Sharing the kinetic energy among the terms of the potential −0.5/r + 0.25 ln r + r²

In the continuum in three dimensions, H = −∇² + V(r) (ħ = 1, mass ½), with V(r) = −0.5/r + 0.25 ln r + r². Bound the lowest level E for ℓ = 0, ℓ = 2 and ℓ = 4 by splitting H into three one-term problems. Errors, in brackets, are relative to the kinetic energy.

Bounds are rounded outwards (lower ones down, upper ones up), and the scaled levels ε are rounded down. Errors come from the printed numbers.

Give each term a share x of T = −∇². The lowest level of a sum is at least the sum of the lowest levels, which by scaling are 0.25ε/x for −0.5/r, 0.25[ε − ½ ln(0.25/x)] for 0.25 ln r and √x ε for r². Each ε is the level for coefficients of unit size. It depends on λ, where the centrifugal term is (λ² − ¼)/r². For −1/r, ε = −1/(1 + 2λ)². For r², ε = 2 + 2λ. Validated node counts bound ε from below in the other cases. The best shares make ⟨T⟩ equal in the pieces' own ground states. Next, λ²/r² can have its own shares y, so that a piece's kinetic part is proportional to x(−d²/dr² − 1/(4r²)) + yλ²/r², and its own λ is λ√(y/x). The best y make the pieces agree on ⟨1/r²⟩ too. Moments are uncertified, as is a piece's slack, which is its energy in the true state minus its lowest level. Errors are measured from the middle of the true level's interval.

For ℓ = 0, λ = 0.5, and the true level has 2.401433 < E < 2.401434, ⟨T⟩ ≈ 1.74 and ⟨1/r²⟩ ≈ 2.53. With ε = −0.25, 1.04433 and 3, equal shares give −0.188 + 0.297 + 1.732, or E ≥ 1.84 (32%), and ⟨T⟩ ≈ 0.563, 0.375 and 2.60. Shares 0.189, 0.0716 and 0.7394 give −0.3307 + 0.1048 + 2.5797, or E ≥ 2.353 (2.8%), with ⟨T⟩ ≈ 1.75, 1.75 and 1.74, and ⟨1/r²⟩ ≈ 3.50, 2.84 and 2.33. With both kinds of share:
term | x | y | own λ | ε | level | ⟨1/r²⟩ | share of slack
−0.5/r | 0.11 | 0.309 | 0.83802 | −0.139643 | −0.3174 | 2.57 | 73%
0.25 ln r | 0.063 | 0.0867 | 0.58656 | 1.11237 | 0.1058 | 2.57 | 11%
r² | 0.827 | 0.6043 | 0.42741 | 2.85481 | 2.5962 | 2.57 | 16%
This sums to E ≥ 2.384 (1.0%), so y removes 64% of the error. The radial function exp(−½(r/b)²) has ⟨H⟩ ≈ 1.5/b² − 0.56419/b + 0.00456125 + 0.25 ln b + 1.5b². At b = 0.931 that is 1.73058 − 0.60600 − 0.01331 + 1.30014, so E ≤ 2.4115 (0.58%). The radial function exp(−½(r/b)^1.8) has ⟨H⟩ ≈ 1.2412153/b² − 0.524492/b + 0.0252452 + 0.25 ln b + 1.8229296b². At b = 0.845 that is 1.738336 − 0.620701 − 0.016859 + 1.301617, so E ≤ 2.40240 (0.056%).

For ℓ = 2, λ = 2.5, and the true level has 6.830851 < E < 6.830852, ⟨T⟩ ≈ 3.64 and ⟨1/r²⟩ ≈ 0.420. With ε = −1/36, 2.0133 and 7, equal shares give −0.021 + 0.539 + 4.041, or E ≥ 4.55 (63%), and ⟨T⟩ ≈ 0.0625, 0.375 and 6.06. Shares 0.0436, 0.0343 and 0.9221 give −0.1593 + 0.2550 + 6.7218, or E ≥ 6.817 (0.38%), with ⟨T⟩ ≈ 3.65, 3.64 and 3.64, and ⟨1/r²⟩ ≈ 0.487, 0.453 and 0.417. With both kinds of share:
term | x | y | own λ | ε | level | ⟨1/r²⟩
−0.5/r | 0.014 | 0.0533 | 4.8780 | −0.00864376 | −0.15435 | 0.420
0.25 ln r | 0.021 | 0.0394 | 3.4244 | 2.26602 | 0.25689 | 0.420
r² | 0.965 | 0.9073 | 2.4241 | 6.84821 | 6.72730 | 0.420
This sums to E ≥ 6.8298 (0.029%), so y removes 92% of the error. The radial function r² exp(−½(r/b)^1.9) has ⟨H⟩ ≈ 3.0843593/b² − 0.283894/b + 0.152927 + 0.25 ln b + 3.97427b². At b = 0.92 that is 3.644092 − 0.308580 + 0.132082 + 3.363822, so E ≤ 6.83142 (0.016%).

For ℓ = 4, λ = 4.5, and the true level has 10.969317 < E < 10.969318, ⟨T⟩ ≈ 5.62 and ⟨1/r²⟩ ≈ 0.228. With ε = −0.01, 2.49711 and 11, equal shares give −0.008 + 0.660 + 6.351, or E ≥ 7.00 (71%), and ⟨T⟩ ≈ 0.0225, 0.375 and 9.53. Shares 0.0211, 0.0222 and 0.9567 give −0.11848 + 0.32161 + 10.75921, or E ≥ 10.9623 (0.12%), with ⟨T⟩ ≈ 5.62, 5.63 and 5.62, and ⟨1/r²⟩ ≈ 0.250, 0.240 and 0.227. With both kinds of share:
term | x | y | own λ | ε | level | ⟨1/r²⟩
−0.5/r | 0.0061 | 0.0238 | 8.8887 | −0.00283618 | −0.116237 | 0.228
0.25 ln r | 0.013 | 0.0243 | 6.1524 | 2.7725 | 0.323561 | 0.228
r² | 0.9809 | 0.9519 | 4.4330 | 10.8659 | 10.761630 | 0.228
This sums to E ≥ 10.96895 (0.0065%), so y removes 95% of the error. The radial function r⁴ exp(−½(r/b)²) has ⟨H⟩ ≈ 5.5/b² − 0.229258/b + 0.2013866 + 0.25 ln b + 5.5b². At b = 0.989 that is 5.623026 − 0.231808 + 0.198621 + 5.379666, so E ≤ 10.96951 (0.0034%).